Laser alignment of SF₂ at 500 GW/cm²

Treat SF₂ as a rigid rotor with polarizabilities 3.96, 3.56 and 3.32 Å³ along its principal axes of inertia a, b and c (B3LYP/def2-TZVPPD), in a linearly polarized, nonresonant laser. With no angular momentum about the polarization, a state is a function of the polarization's direction n = (x, y, z) in that frame. In GHz, with L = −i n×∇ on the unit sphere, rounded rotational constants, a coupling of 0.3163 per Å³·GW/cm² and an isotropic shift dropped,

H = 26.7 L_x² + 8.96 L_y² + 6.7 L_z² − 101x² − 38y².

Ignoring nuclear spin, bound the ground level E, the distance δ to the lowest level that is odd under n → −n, and the alignment ⟨x²⟩. All claims are about this model, not about experiment.

Bounds, including derived ones, are rounded outwards (lower ones down, upper ones up). Percentages come from the printed numbers.

Write X = x², Y = y² and Z = z², so that X + Y + Z = 1. Since ‖(iL_x − w·yz)ψ‖² ≥ 0, L_x² ≥ w(Z − Y) − w²YZ for any real w, and cyclically for the other axes. The choices w = (−0.293, 2.66, −2.49) give

26.7 L_x² ≥ −7.8231(Z − Y) − 2.2921683YZ,
8.96 L_y² ≥ 23.8336(X − Z) − 63.397376ZX,
6.7 L_z² ≥ −16.683(Y − X) − 41.54067XY,

so H ≥ U ≈ −60.483X − 46.86Y − 31.657Z − 2.292YZ − 63.397ZX − 41.541XY. A quadratic on a triangle is lowest at a corner, or at a stationary point of an edge or of the inside. The corners give −60.483, −46.860 and −31.657, and the stationary points −65.196 at (0.727, 0, 0.273) and −65.174 at (0.664, 0.336, 0). Hence E ≥ −65.20, where the potential alone gives −101.

The table shows what each square is worth, with the other w's optimized again. If the w's add to zero, U is the local energy of the exponential of a quadratic form, as in Barta's method. Slack is the distance to the best upper bound below, −60.467016, relative to the zero-point energy 40.5.

choice | bound | slack
all three free | −65.20 | 12%
sum zero: (−0.244, 2.7, −2.456) | −65.23 | 12%
without 26.7 L_x² | −65.48 | 12%
without 8.96 L_y² | −76.7 | 40%
without 6.7 L_z² | −72.6 | 30%

Here the third free parameter gains almost nothing over Barta's form.

From above, |x|² has ⟨x²⟩ = 5/7 and energy 15.66·4/3 − 101·5/7 − 38/7, so E ≤ −56.69, too high by 9.3% of the zero-point energy. To converge, keep the spherical harmonics of one parity up to degree J (Ritz's upper bound), and among the rest replace the potential by −101. That lowers H and leaves only degree J + 2 coupled, while higher degrees lie above 6.7(J + 4)(J + 5) − 101.

J (even, odd) | E | odd level | δ | time
0, 1 | [−76, −46] | [−61.2, −52.5] | [−16, 24] | 10 ms
2, 3 | [−60.71, −59.79] | [−57.80, −57.66] | [1.9, 3.1] | 10 ms
4, 5 | [−60.4679, −60.4611] | [−57.76853, −57.76804] | [2.6925, 2.6999] | 10 ms
6, 7 | [−60.467032, −60.467016] | [−57.76848373, −57.76848305] | [2.69853, 2.69855] | 20 ms

This passes the three squares at J = 2. Without the laser δ would be 15.66, so it is now 0.17 of that. E is concave in the coefficient 101 of −x², with slope −⟨x²⟩. It is at least −59.8171 at 100 and −61.1198 at 102, and at most −60.467 midway. So (−59.8171 + 60.467)/1 ≤ ⟨x²⟩ ≤ (−60.467 + 61.1198)/1, and the a axis of SF₂ has 0.6499 ≤ ⟨x²⟩ ≤ 0.6528. The last Ritz state has means (0.651, 0.182, 0.166) for (X, Y, Z), uncertified.

Gaps and ratios use the printed bounds unless stated. Intermediate decimals and uncertified values are each rounded from full precision.